Random isotopes in a harmonic face-centred cubic lattice: the zero-point energy

Atoms of mass 1 on an infinite face-centred cubic lattice move in three dimensions. A spring along the unit vector d costs ½K(d·(x_i − x_j))², with K = 2 to first neighbours (6 springs per atom) and K = 1 to second neighbours (3 springs per atom). Independently, with probability 1/5, each atom has its mass multiplied by 1/9.
Bound the quantum ground-state energy per atom, e, with ħ = 1.

Bounds and ranges, including those in percent, are rounded outwards (lower ends down, upper ends up). Gaps and other percentages come from the printed bounds.

Let ξ = 1 or 9 be the factor on an atom's inverse mass, so that ξ_k = ⟨ξᵏ⟩ = 2.6, 17, 146.6, 1313, 11810.6. With D the force-constant matrix in mass-weighted coordinates, e = ½ tr √D per atom. This is 4.6204 to 4.6211 if every ξ = 1, and 13.8612 to 13.8633 if every ξ = 9. It is jointly concave in the ξ's and, as a trace norm, jointly convex in their square roots. By Jensen's inequality, the uniform crystal with ξ = 2.6 gives e ≤ 7.452, and that with ξ = 1.96 = ⟨√ξ⟩² gives e ≥ 6.468. The latter is also the energy of two pure domains, up to rounding.

At most μ₀ = 3 modes per atom can have ω > 0. The moments μ_k = tr Dᵏ per atom are sums over closed walks on the atoms. Staying has the matrix weight Σ K ddᵀ/m, and stepping along a spring −K ddᵀ/m. Using one atom j times brings a factor ξ_j:
μ₁ = 30ξ₁ = 78
μ₂ = 300ξ₂ + 54ξ₁² = 5465.04
μ₃ = 3000ξ₃ + 1620ξ₁ξ₂ + 48ξ₁³ = 512247.648
μ₄ = 30000ξ₄ + 21600ξ₁ξ₃ + 10998ξ₂² + 3468ξ₁²ξ₂ + 480ξ₁⁴ = 51221955.408
μ₅ = 300000ξ₅ + 270000ξ₁ξ₄ + 279900ξ₂ξ₃ + 62700ξ₁²ξ₃ + 63660ξ₁ξ₂² + 26400ξ₁³ξ₂ − 1320ξ₁⁵ ≈ 5.280175×10⁹

Now 2e sums ω over the modes, and μ_k sums ω²ᵏ. By Hölder's inequality, e ≤ ½√(μ₀μ₁) ≤ 7.649 and e ≥ ½√(μ₁³/μ₂) ≥ 4.659. Polynomials that are nonnegative for ω ≥ 0 and have no odd power beyond ω, summed over the modes, do better:
(ω − 3)²(ω − 10)²(ω² + 26ω + 199) = ω⁶ − 248ω⁴ + 26191ω² − 131820ω + 179100 ≥ 0, so 263640e ≤ 179100μ₀ + 26191μ₁ − 248μ₂ + μ₃, or e ≤ 6.589.
ω(ω − 4)²(ω − 10)²(59ω³ + 1652ω² + 15884ω + 54880) = 59ω⁸ − 14088ω⁶ + 1091504ω⁴ − 36051200ω² + 87808000ω ≥ 0, so 175616000e ≥ 36051200μ₁ − 1091504μ₂ + 14088μ₃ − 59μ₄, or e ≥ 5.929.

Such polynomials with n double roots need the moments up to μ_2n, and the best roots are Gauss nodes. The moments are exact, from an expansion in the fluctuations of ξ with the listed number of terms.
n | μ_2n/μ_(2n−1) | terms | e ≥ | e ≤ | gap/upper bound | seconds from n − 1 to n
2 | 100 | 9486 | 5.935 | 6.585 | 9.9% | 0.03
3 | 106 | 163410 | 6.347 | 6.532 | 2.8% | 0.5
4 | 110 | 2597202 | 6.402 | 6.512 | 1.7% | 10
The moments haven't caught up with the lower bound from uniform crystals, and 6.468 ≤ e ≤ 6.512.

The random mixture lies at most 0.68% above two pure domains. At other probabilities, with n = 3 or the domains for the lower bound:
probability | μ₁ | μ₂ | e ≥ | e ≤ | excess over domains
0.1 | 54 | 2874.96 | 5.544 (domains) | 5.600 | at most 1.1%
0.25 | 90 | 6786 | 6.930 (domains) | 6.996 | at most 0.95%
0.5 | 150 | 13650 | 9.240 (domains) | 9.313 | at most 0.79%
0.75 | 210 | 20946 | 11.551 (domains) | 11.619 | at most 0.59%
0.9 | 246 | 25530.96 | 12.937 (domains) | 12.986 | at most 0.38%